The order of the levels of a Coulomb, logarithmic and linear potential for charmonium

In the continuum in three dimensions, H = −0.625∇² + V(r), in GeV and GeV⁻¹, for two quarks of mass 1.6, with V(r) = −0.25/r + 0.4 ln r + 0.1r. A level's label starts with its number of radial nodes plus one. In what order do the lowest levels come, and how short a proof does each step have?

Bounds are rounded outwards (lower ones down, upper ones up), and each staircase's heights away from the curve that it bounds, sometimes with an extra margin. Gaps between levels come from the printed numbers.

At a fixed energy ε, w = √r times the radial function obeys w″ = Qw in the variable ln r, with Q = (ℓ + ½)² + 1.6r²(V − ε). By Sturm's theorem its zeros count the sector's levels below ε, and raising Q can only remove zeros. So a staircase above Q can prove that one level is below ε, and a staircase below Q that the next is above. The table lists consecutive levels from a validated integration, with the running number of states, not counting spin. It then gives the uncertified kinetic energy, the gap to the next level, between the middles of their intervals and relative to the lower one's kinetic energy, a separating ε, and the fewest steps found for the two staircases, with at most 60 each and round radii.

level | E between | states | ⟨T⟩ | gap | ε | steps
1s | 0.5464 and 0.5465 | 1 | 0.385 | 120% | 0.8 | 6 + 3
1p | 1.0065 and 1.0066 | 4 | 0.398 | 44% | 1.09 | 10 + 14
2s | 1.1825 and 1.1826 | 5 | 0.442 | 29% | 1.27 | 18 + 10
1d | 1.3105 and 1.3106 | 10 | 0.436 | 34% | 1.38 | 10 + 13
2p | 1.4570 and 1.4571 | 13 | 0.474 | 20% | 1.51 | 23 + 8
1f | 1.5530 and 1.5531 | 20 | 0.477 | 9.6% | – | none found
3s | 1.5987 and 1.5988 | 21 | 0.514 | 16% | 1.64 | 52 + 20
2d | 1.6816 and 1.6817 | 26 | 0.512 | 16% | 1.74 | 18 + 15
1g | 1.7611 and 1.7612 | 35 | 0.518 | – | – | –

Two of these pairs of staircases are written out below. On a step of height ±k², let a be k times its length in ln r. Then y = w′/w becomes k(y + k tanh a)/(k + y tanh a) for +k², and k(y − k tan a)/(k + y tan a) for −k². A finite first step starts w at y = k, and the last step adds a zero if it's entered with y < −k. A wall is an infinitely high step, which starts w at zero or ends the count. Each row gives the radius where a step ends, its height (proved in interval arithmetic), a, the new y and the zeros so far. The proof itself uses unrounded a and y.

For 1p < 1.09, Q = 2.25 − 0.4r − 1.744r² + 0.16r³ + 0.64r² ln r, and a staircase above Q must give at least one zero:
r | height | a | y | zeros
0.86 | 2.26 | – | 1.503 | 0
1.3 | 0.65 | 0.3331 | 1.102 | 0
1.65 | −0.58 | 0.1816 | 0.7603 | 0
2 | −1.56 | 0.2403 | 0.3953 | 0
2.4 | −2.47 | 0.2865 | −0.06310 | 0
3.8 | −3.31 | 0.8360 | −2.160 | 0
4.5 | −0.79 | 0.1503 | −3.630 | 0
5.4 | 5.91 | 0.4432 | −6.917 | 0
7.4 | 38.77 | 1.962 | 13.74 | 1
∞ | wall | – | – | 1

For 2s > 1.09, Q = 0.25 − 0.4r − 1.744r² + 0.16r³ + 0.64r² ln r, and a staircase below Q must give at most one zero:
r | height | a | y | zeros
0.125 | 0.15 | – | 0.3873 | 0
0.255 | −0.02 | 0.1008 | 0.2921 | 0
0.37 | −0.22 | 0.1746 | 0.1886 | 0
0.5 | −0.48 | 0.2086 | 0.03967 | 0
0.64 | −0.8 | 0.2208 | −0.1595 | 0
0.8 | −1.2 | 0.2444 | −0.4491 | 0
0.99 | −1.71 | 0.2787 | −0.9129 | 0
1.2 | −2.3 | 0.2917 | −1.670 | 0
1.55 | −3.3 | 0.4649 | −4.791 | 0
4.3 | −6.03 | 2.506 | −1.220 | 1
5 | −3.74 | 0.2917 | −2.222 | 1
5.8 | 0.4 | 0.09387 | −3.222 | 1
7 | 8.32 | 0.5424 | −4.012 | 1
∞ | 27.89 | – | k ≈ 5.281 | 1

For 1d < 1.38, Q = 6.25 − 0.4r − 2.208r² + 0.16r³ + 0.64r² ln r, and a staircase above Q must give at least one zero:
r | height | a | y | zeros
1.5 | 6.26 | – | 2.502 | 0
2.1 | 1.81 | 0.4527 | 1.718 | 0
2.55 | −0.75 | 0.1681 | 1.175 | 0
3 | −2.57 | 0.2605 | 0.6255 | 0
3.5 | −4.17 | 0.3148 | −0.03585 | 0
4.9 | −5.47 | 0.7869 | −2.419 | 0
5.7 | −1.94 | 0.2106 | −4.322 | 0
6.7 | 7.23 | 0.4346 | −9.411 | 0
9.2 | 60.49 | 2.466 | 9.054 | 1
∞ | wall | – | – | 1

For 2p > 1.38, Q = 2.25 − 0.4r − 2.208r² + 0.16r³ + 0.64r² ln r, and a staircase below Q must give at most one zero:
r | height | a | y | zeros
0.67 | 0.9 | – | 0.9487 | 0
1 | −0.2 | 0.1791 | 0.6269 | 0
1.25 | −1.2 | 0.2444 | 0.3095 | 0
1.5 | −2.2 | 0.2704 | −0.09610 | 0
1.8 | −3.5 | 0.3411 | −0.7743 | 0
2.1 | −4.8 | 0.3377 | −1.762 | 0
2.55 | −6.6 | 0.4988 | −5.049 | 0
5.3 | −10.4 | 2.359 | −0.7216 | 1
6 | −8.1 | 0.3531 | −1.953 | 1
6.7 | −3.8 | 0.2151 | −3.045 | 1
7.6 | 3.2 | 0.2255 | −4.255 | 1
9.4 | 16.8 | 0.8712 | −5.077 | 1
∞ | 62.9 | – | k ≈ 7.931 | 1